He in a trap, lowest ³Pᵉ state: a lower bound from the local energy, built term by term

Electrons 1 and 2 move around a fixed nucleus of charge 2. Their distances from it are a and b, and from each other u, and ∇ acts on the coordinates of both. A harmonic trap of frequency 0.25 pulls both towards the nucleus. E is the lowest level with orbital angular momentum 1 and even parity. In atomic units
  H = −∇²/2 + V, with V = −2/a − 2/b + 1/u + a²/32 + b²/32.
A large variational calculation gives E ≈ −0.27152 (computed). The task is to prove a lower bound without a basis set.

The configurations are |a − b| ≤ u ≤ a + b. The cosines of the triangle's angles at 1, 2 and the nucleus are c₁ = (a² + u² − b²)/(2au), c₂ = (b² + u² − a²)/(2bu) and c = (a² + b² − u²)/(2ab). The Cartesian coordinates x₁, y₁, x₂, y₂ are measured from the nucleus. The lowest state with angular momentum 0 about the z axis is unique and has no nodes beyond those that its symmetry forces, so it is χ times a function of a, b and u that is symmetric in a and b, where χ = x₁y₂ − y₁x₂. As ∇²χ = 0, ∇²(χf) = χΔf, where Δf = ∇²f + 2∇χ·∇f/χ. Then
  |∇a|² = 1, |∇b|² = 1, |∇u|² = 2, ∇a·∇b = 0, ∇a·∇u = c₁, ∇b·∇u = c₂, Δa = 4/a, Δb = 4/b, Δu = 8/u.

The local energy of φ = χ exp(−S) is
  W = Hφ/φ = V + ΔS/2 − |∇S|²/2.
For any state ψ of this form, integration by parts gives ⟨ψ|H − W|ψ⟩ = ∫|∇ψ − ψ∇φ/φ|²/2 ≥ 0, so E ≥ inf W (Barta's inequality). Here S must be finite inside the region. It may have cusps, but no kink across a surface, which would add a delta function to W. W is concave in the coefficients of S, so optimizing them is a convex problem with one constraint for each configuration, and only a few constraints are active. Adding a multiple of f to S changes W at the rate Δf/2 − ∇S·∇f. It can raise the best bound by at most its coefficient times the sum of these rates, weighted by the active constraints' Lagrange multipliers. Limits are for ε → 0⁺. Where W diverges, the constraint is that its leading coefficient is not negative, and the rates are those of that coefficient. The rates use the printed coefficients. Multipliers and optimized values are only computed. The multipliers add up to 1, apart from those where W diverges, and negligible ones are left out. “Proved” means that W ≥ the bound, with its denominators cleared, was verified rigorously for all configurations by Bernstein subdivision. Proved bounds are rounded down, and the gaps and their percentages come from the bounds and E as printed.

Start with S = α(a + b) + βu + γ(a² + b²), for which
  W = 2(α − 1)/a + 2(α − 1)/b + (4β + 1)/u + 10γ − β² + a²/32 + b²/32 − (α + 2γa)²/2 − (α + 2γb)²/2 − βc₁(α + 2γa) − βc₂(α + 2γb).
With γ = 0.044, β = −0.09 and α = 1.01, E ≥ −0.342 is proved, which leaves a gap of 0.070 to the computed E.
At the optimum, the active constraints are:
  (1) a = 2.27, b = 2.27, u = 3.56 (103° apart as seen from the nucleus): multiplier 0.72
  (2) a = 3.23, b = 0.66, u = 2.57 (in line on the same side of the nucleus): multiplier 0.28
Constraint (1) lies on a = b, where
  W = −β²(4b² − u²)/(4b²) + 4(α − 1)/b + (4β + 1)/u + 10γ + b²/16 − (α + 0.5βu/b + 2γb)².

Each new term comes from a scan of simple ones, with constants sized from the variational wave function. Every candidate in turn is added, with all the coefficients roughly optimized, and one is picked by how much of the gap it closes, with a penalty for a long Δf. The other candidates shown are sampled afterwards, favouring those that gain, but leaving out any that beat it or nearly tie. Pairs of the candidates shown are tried too, though some may be skipped. A pair is kept only if it looks clearly better than those tried that include the term picked and have no tiny coefficient. The search also tries dropping a term that it added earlier, or changing any constant in it. These tries are reported only when they are adopted.

Round 1. About 120 candidates are tried for a term δf, including these:
  f = u², Δf = 20.
  f = b²/(a + u) + a²/(b + u), Δf = 10/(a + u) − 4b²/(a(a + u)²) − 8b²/(u(a + u)²) − 4bc₂/(a + u)² + 2b²(3 + 2c₁)/(a + u)³ + 10/(b + u) − 4a²/(b(b + u)²) − 8a²/(u(b + u)²) − 4ac₁/(b + u)² + 2a²(3 + 2c₂)/(b + u)³.
  f = ln(10 + a² + b² + u²), Δf = 4(100 + 9a² + 9b² + 6u²)/(10 + a² + b² + u²)².
  f = au + bu, Δf = 8a/u + 4u/a + 8b/u + 4u/b + 2c₁ + 2c₂.
  f = (a − b)², Δf = 20 − 8a/b − 8b/a.
With all the coefficients optimized again:
  f | rates at (1), (2) | weighted sum | best δ | bound
  u² | −2.2, 9.8 | 1.2 | 0.0034 | −0.336
  b²/(a + u) + a²/(b + u) | 0.23, −3.9 | −0.93 | −0.038 | −0.319
  ln(10 + a² + b² + u²) | −0.19, 0.28 | −0.058 | −0.65 | −0.310
  au + bu | −3.0, 9.2 | 0.42 | 0.0079 | −0.336
  (a − b)² | 2, −11 | −1.6 | −0.0021 | −0.336
Keep ln(10 + a² + b² + u²), so that S = α(a + b) + βu + γ(a² + b²) + δ ln(10 + a² + b² + u²).
With δ = −0.65, γ = 0.062, β = 0.04 and α = 1.016, E ≥ −0.312 is proved, which leaves a gap of 0.040.
At the optimum, the active constraints are:
  (1) a = 2.53, b = 2.53, u = 3.61 (91° apart as seen from the nucleus): multiplier 0.55
  (2) a = 1.63, b = 1.63, u = 2.28 (89° apart as seen from the nucleus): multiplier 0.28
  (3) a = 2.49, b = 0.44, u = 2.05 (in line on the same side of the nucleus): multiplier 0.12
  (4) a = 3.2, b = 3.2, u = 6.4 (in line on opposite sides of the nucleus): multiplier 0.05
Constraint (4) lies on a = 0.5u, b = 0.5u, where
  W = (8α + 4β − 7)/u + 10γ + u²/64 + 20δ/(10 + 1.5u²) − 9δu²/(10 + 1.5u²)² − (α + β + γu + 3δu/(10 + 1.5u²))².

Round 2. About 110 candidates are tried for a term ηf, including these:
  f = ab/(2 + a + b), Δf = 4a/(b(2 + a + b)) + 4b/(a(2 + a + b)) − 6a/(2 + a + b)² − 6b/(2 + a + b)² + 4ab/(2 + a + b)³.
  f = ln(20 + a²) + ln(20 + b²), Δf = 10/(20 + a²) − 4a²/(20 + a²)² + 10/(20 + b²) − 4b²/(20 + b²)².
  f = ln(20 + a² + u²) + ln(20 + b² + u²), Δf = 30/(20 + a² + u²) − 4a²/(20 + a² + u²)² − 8u²/(20 + a² + u²)² − 8auc₁/(20 + a² + u²)² + 30/(20 + b² + u²) − 4b²/(20 + b² + u²)² − 8u²/(20 + b² + u²)² − 8buc₂/(20 + b² + u²)².
  f = a²/(10 + a + b + u) + b²/(10 + a + b + u).
  f = ln(50 + a² + u²) + ln(50 + b² + u²), Δf = 30/(50 + a² + u²) − 4a²/(50 + a² + u²)² − 8u²/(50 + a² + u²)² − 8auc₁/(50 + a² + u²)² + 30/(50 + b² + u²) − 4b²/(50 + b² + u²)² − 8u²/(50 + b² + u²)² − 8buc₂/(50 + b² + u²)².
With all the coefficients optimized again:
  f | rates at (1), (2), (3), (4) | weighted sum | best η | bound
  ab/(2 + a + b) | −0.241, −0.00207, 1.46, −0.364 | 0.024 | 0.027 | −0.310
  ln(20 + a²) + ln(20 + b²) | −0.11, 0.12, 0.17, −0.26 | −0.020 | −0.72 | −0.302
  ln(20 + a² + u²) + ln(20 + b² + u²) | −0.24, 0.30, 0.83, −0.83 | 0.010 | 0.11 | −0.309
  a²/(10 + a + b + u) + b²/(10 + a + b + u) | −0.0909, 0.153, 0.0593, −0.187 | −0.0094 | −1.1 | −0.305
  ln(50 + a² + u²) + ln(50 + b² + u²) | −0.11, 0.17, 0.41, −0.56 | 0.0083 | 0.073 | −0.310
Keep ln(20 + a²) + ln(20 + b²), so that S = α(a + b) + βu + γ(a² + b²) + δ ln(10 + a² + b² + u²) + η(ln(20 + a²) + ln(20 + b²)).
With η = −0.7, δ = −0.5, γ = 0.0827, β = 0.016 and α = 1.026, E ≥ −0.303 is proved, which leaves a gap of 0.031.
At the optimum, the active constraints are:
  (1) a = 1.87, b = 1.85, u = 2.73 (94° apart as seen from the nucleus): multiplier 0.64
  (2) a = 3.49, b = 0.73, u = 2.76 (in line on the same side of the nucleus): multiplier 0.23
  (3) a = 3.5, b = 3.5, u = 7 (in line on opposite sides of the nucleus): multiplier 0.13

Round 3. Try other constants in the term ln(10 + a² + b² + u²), written as ln(k + a² + b² + u²):
  k = 2: −0.299
  k = 5: −0.297
  k = 30: −0.323
  k = 50: −0.330
Keep k = 5, so that S = α(a + b) + βu + γ(a² + b²) + δ ln(5 + a² + b² + u²) + η(ln(20 + a²) + ln(20 + b²)).
With η = −0.9, δ = −0.33, γ = 0.083, β = −0.006 and α = 1.04, E ≥ −0.298 is proved, which leaves a gap of 0.026.
At the optimum, the active constraints are:
  (1) a = 2.66, b = 2.66, u = 4.62 (121° apart as seen from the nucleus): multiplier 0.4
  (2) a = 1.47, b = 1.47, u = 2.14 (93° apart as seen from the nucleus): multiplier 0.37
  (3) a = 3.73, b = 0.85, u = 2.88 (in line on the same side of the nucleus): multiplier 0.23

Round 4. About 110 candidates are tried for a term ζf, including these:
  f = 1/(20 + a + u) + 1/(20 + b + u), Δf = −4/(a(20 + a + u)²) − 8/(u(20 + a + u)²) + 2(3 + 2c₁)/(20 + a + u)³ − 4/(b(20 + b + u)²) − 8/(u(20 + b + u)²) + 2(3 + 2c₂)/(20 + b + u)³.
  f = (a − b)²/(1 + u), Δf = 8(a − b)/(a(1 + u)) − 8(a − b)/(b(1 + u)) + 4/(1 + u) − 8(a − b)²/(u(1 + u)²) + 4(a − b)(c₂ − c₁)/(1 + u)² + 4(a − b)²/(1 + u)³.
  f = (a − b)².
  f = 1/(2 + a + u) + 1/(2 + b + u), Δf = −4/(a(2 + a + u)²) − 8/(u(2 + a + u)²) + 2(3 + 2c₁)/(2 + a + u)³ − 4/(b(2 + b + u)²) − 8/(u(2 + b + u)²) + 2(3 + 2c₂)/(2 + b + u)³.
With all the coefficients optimized again:
  f | rates at (1), (2), (3) | weighted sum | best ζ | bound
  1/(20 + a + u) + 1/(20 + b + u) | 0.00477, −0.00232, −0.00469 | −0.000029 | no gain (meaning under about 1% of what is left to gain)
  (a − b)²/(1 + u) | 0.36, 0.64, −3.6 | −0.45 | −0.015 | −0.2916
  (a − b)² | 2, 2, −9.3 | −0.60 | −0.0052 | −0.2942
  1/(2 + a + u) + 1/(2 + b + u) | 0.049, −0.0026, −0.068 | 0.0030 | no gain
Keep (a − b)²/(1 + u), so that S = α(a + b) + βu + γ(a² + b²) + δ ln(5 + a² + b² + u²) + η(ln(20 + a²) + ln(20 + b²)) + ζ(a − b)²/(1 + u).
With ζ = −0.015, η = −0.9, δ = −0.25, γ = 0.089, β = −0.03 and α = 1.002, E ≥ −0.293 is proved, which leaves a gap of 0.021.
At the optimum, the active constraints are:
  (1) a = 2.43, b = 2.43, u = 3.6 (96° apart as seen from the nucleus): multiplier 0.53
  (2) a = 1.36, b = 1.36, u = 2.04 (97° apart as seen from the nucleus): multiplier 0.31
  (3) a = 4.4, b = 1, u = 3.4 (in line on the same side of the nucleus): multiplier 0.13
  (4) a = 4, b = 1.6, u = 3.8 (71° apart as seen from the nucleus): multiplier 0.03
  (5) a = ε + ε², b = ε², u = ε (both at the nucleus, in line on the same side of the nucleus): ε²W → 2α − 2, multiplier 0.048

Round 5. About 100 candidates are tried for a term κf, including these:
  f = (a − b)²/(2 + a + b), Δf = 8(a − b)/(a(2 + a + b)) − 8(a − b)/(b(2 + a + b)) + 4/(2 + a + b) − 4(a − b)²/(a(2 + a + b)²) − 4(a − b)²/(b(2 + a + b)²) + 4(a − b)²/(2 + a + b)³.
  f = ln(50 + a² + b² + u²), Δf = 4(500 + 9a² + 9b² + 6u²)/(50 + a² + b² + u²)².
  f = u²/(3 + a + b + u), Δf = 20/(3 + a + b + u) − 4u²/(a(3 + a + b + u)²) − 4u²/(b(3 + a + b + u)²) − 4u(4 + c₁ + c₂)/(3 + a + b + u)² + 4u²(2 + c₁ + c₂)/(3 + a + b + u)³.
  f = au/(2 + a + u) + bu/(2 + b + u).
  f = au/(5 + a + u) + bu/(5 + b + u).
With all the coefficients optimized again:
  f | rates at (1), (2), (3), (4), (5) | weighted sum | best κ | bound
  (a − b)²/(2 + a + b) | 0.29, 0.42, −1.3, −0.25, 0 | 0.11 | 0.015 | −0.2903
  ln(50 + a² + b² + u²) | −0.063, 0.14, 0.020, −0.074, 0 | 0.010 | 0.59 | −0.2877
  u²/(3 + a + b + u) | −0.17, 0.27, 0.56, 0.019, 0 | 0.067 | 0.20 | −0.2824
  au/(2 + a + u) + bu/(2 + b + u) | −0.45, 0.38, 0.32, −0.34, 0 | −0.089 | −0.045 | −0.2880
  au/(5 + a + u) + bu/(5 + b + u) | −0.35, 0.34, 0.27, −0.27, 0 | −0.053 | −0.037 | −0.2898
Keep u²/(3 + a + b + u), so that S = α(a + b) + βu + γ(a² + b²) + δ ln(5 + a² + b² + u²) + η(ln(20 + a²) + ln(20 + b²)) + ζ(a − b)²/(1 + u) + κu²/(3 + a + b + u).
With κ = 0.2, ζ = −0.028, η = −0.9, δ = −0.17, γ = 0.0912, β = −0.1674 and α = 1, E ≥ −0.2827 is proved, which leaves a gap of 0.011.
At the optimum, the active constraints are:
  (1) a = 1.58, b = 1.58, u = 2.07 (82° apart as seen from the nucleus): multiplier 0.45
  (2) a = 2.47, b = 2.47, u = 4.94 (in line on opposite sides of the nucleus): multiplier 0.36
  (3) a = 4.27, b = 1.4, u = 2.97 (18° apart as seen from the nucleus): multiplier 0.19
  (4) a = ε + ε², b = ε², u = ε (both at the nucleus, in line on the same side of the nucleus): ε²W → 2α − 2, multiplier 0.09

Round 6. About 70 candidates are tried for a term νf, including these:
  f = (a − b)².
  f = ln(20 + a² + u²) + ln(20 + b² + u²).
  f = ln(2 + a²) + ln(2 + b²), Δf = 10/(2 + a²) − 4a²/(2 + a²)² + 10/(2 + b²) − 4b²/(2 + b²)².
  f = u²/(2 + a + b)², Δf = 20/(2 + a + b)² − 8u²/(a(2 + a + b)³) − 8u²/(b(2 + a + b)³) − 8u(c₁ + c₂)/(2 + a + b)³ + 12u²/(2 + a + b)⁴.
  f = ab/(2 + a + b).
  f = abu/(3 + a + b + u)².
With all the coefficients optimized again:
  f | rates at (1), (2), (3), (4) | weighted sum | best ν | bound
  (a − b)² | 2, 2, −4.4, 0 | 0.78 | no gain
  ln(20 + a² + u²) + ln(20 + b² + u²) | 0.42, −0.65, 0.28, 0 | 0.0082 | 0.048 | −0.2823
  ln(2 + a²) + ln(2 + b²) | 0.29, −0.54, −0.29, 0 | −0.12 | −0.041 | −0.2794
  u²/(2 + a + b)² | 0.117, −0.220, 0.187, 0 | 0.0090 | 0.095 | −0.2819
  ab/(2 + a + b) | 0.019, −0.22, −0.058, 0 | −0.082 | −0.015 | −0.2815
  abu/(3 + a + b + u)² | 0.012, −0.056, −0.0041, 0 | −0.016 | −0.045 | −0.2818
Keep ln(2 + a²) + ln(2 + b²), so that S = α(a + b) + βu + γ(a² + b²) + δ ln(5 + a² + b² + u²) + η(ln(20 + a²) + ln(20 + b²)) + ζ(a − b)²/(1 + u) + κu²/(3 + a + b + u) + ν(ln(2 + a²) + ln(2 + b²)).
With ν = −0.04, κ = 0.2, ζ = −0.036, η = −0.75, δ = −0.12, γ = 0.0885, β = −0.1796 and α = 1.0016, E ≥ −0.2796 is proved, which leaves a gap of 0.0081.

In all, S = 1.0016(a + b) − 0.1796u + 0.0885(a² + b²) − 0.12 ln(5 + a² + b² + u²) − 0.75(ln(20 + a²) + ln(20 + b²)) − 0.036(a − b)²/(1 + u) + 0.2u²/(3 + a + b + u) − 0.04(ln(2 + a²) + ln(2 + b²))
gives E ≥ −0.2796. The gap is 11% of the first one. Optimized, all the terms give −0.2794, and leaving out one that was added earlier would give:
  without ln(5 + a² + b² + u²): −0.2878
  without ln(20 + a²) + ln(20 + b²): −0.2877
  without (a − b)²/(1 + u): −0.295
  without u²/(3 + a + b + u): −0.2909